Dicke model of 5 + 1 qubits with a diamagnetic term

Qubits with Pauli matrices X, Y, Z form groups of N = 5 and 1, and Σₛ sums over group s. They couple to an untruncated mode through q = a + a† and yₛ = ΣₛXᵢ/√Nₛ. In units of a's quantum,
H = a†a + 0.25Σ₁Zᵢ + Σ₂Zᵢ + 0.1q² + 0.4qy₁ + 0.25qy₂.
Enclose the ground energy E over all spin sectors, and ⟨q²⟩.

Bounds are rounded outwards (lower ones down, upper ones up), and product states' energies are rounded up. Gaps come from the printed numbers.

With |A|² = A†A, a†a = |a − a†|²/4 + q²/4 − 1/2, so the commuting coordinates x = (q, y₁, y₂) have the potential xᵀKx/4, with K = [1.4, 0.8, 0.5; 0.8, 0, 0; 0.5, 0, 0]. The qubits' splittings are Δ = 0.5, 2. If each group were an oscillator (Holstein–Primakoff), the squared frequencies would be the eigenvalues of diag(1, 0.5, 2)(K + diag(0, 0.5, 2)), so z³ − 5.65z² + 6.13z + 0.005 = 0 and z ≈ −8.15e-4, 1.47, 4.18. A negative root means that ⟨X⟩ = 0 is unstable at large N, so there is no estimate. A product state with ⟨X⟩ = 0.088, 0.031, and each mode in its best Gaussian state, gives E ≤ −2.1584. Ritz's method on 372 permutation-symmetric states about ⟨X⟩ = 0 gives E ≤ −2.2939, a gain of C ≈ 0.136.

From below, subtract |A|²/4 for one operator A on each mode and each qubit, as if the ground state were a Gaussian in x.
For a: A = (a − a†) + 1.105q + 0.561y₁ + 0.166y₂. Its commutator leaves (1.105 − 1)/2 = 0.0525.
For a qubit of group 1: A = −icY + 0.784(X − y₁/√5) + (0.353q + 0.542y₁ − 0.025y₂)/√5. Its own X has the weight 0.784 + (0.542 − 0.784)/5 = 0.7356, so c = 0.5/0.7356 ≈ 0.67972 makes the commutator supply 0.25Z. In the sum over the group, Σ(X − y/√N)² = N − y² and its cross terms cancel, so the group costs 5(c² + 0.784²)/4 ≤ 1.3459.
For the single qubit: A = −icY + 0.226q − 0.055y₁ + 1.432y₂, with c = 2/1.432. Adding 1.443²(y₂² − 1)/4 = 0 makes its cost (c² + 1.443²)/4 ≤ 1.0083.
Let W's rows be the linear forms in x that end each A. What is left of K is
K + diag(0, 0.784², 1.443²) − WᵀW = [0.00329, 0.001199, 0.001763; 0.001199, 0.003146, −0.000816; 0.001763, −0.000816, 0.003444].
That is positive semidefinite, with the nonzero pivots 0.0033, 0.0027, 0.0017, so E ≥ 0.0525 − 1.3459 − 1.0083 = −2.3017.

With more digits, and with parts of W left out:
restriction | lower bound | gap/C | time
no x in the mode's A (adiabatic) | −2.751 | 3.4 | 10 ms
W diagonal | −2.998 | 5.2 | 10 ms
no q in the qubits' A | −2.362 | 0.50 | 10 ms
no y in the mode's A | −2.520 | 1.7 | 10 ms
no restriction | −2.2991 | 0.038 | 9 ms

Re-optimized squares give H + 0.05q² ≥ −2.235 and H − 0.05q² ≥ −2.3805. Subtracting E ≤ −2.2939 and dividing shows 1.178 ≤ ⟨q²⟩ ≤ 1.732 in the ground state, where a's vacuum has 1.

With one thing changed, and C taken afresh in each row:
change | product state's ⟨X⟩ | its energy | oscillator estimate | E | gap/C
mode–qubit couplings × 0.25 | 0, 0 | −2.1583920 | −2.1645652 | [−2.1645492, −2.1645463] | 4.7e-4
× 0.5 | 0, 0 | −2.158392 | −2.184678 | [−2.184341, −2.184283] | 0.0022
× 0.75 | 0, 0 | −2.15839 | −2.22612 | [−2.22314, −2.22257] | 0.0089
× 1.5 | 0.912, 0.615 | −2.720 | unstable | [−2.858, −2.784] | 1.2
× 2 | 0.975, 0.84 | −4.074 | unstable | [−4.171, −4.097] | 3.2
each N × 4 | 0.088, 0.031 | −8.9084 | unstable | [−9.0738, −9.0674] | 0.040
each N × 20 | 0.088, 0.031 | −44.9085 | unstable | [−45.0948, −45.0884] | 0.036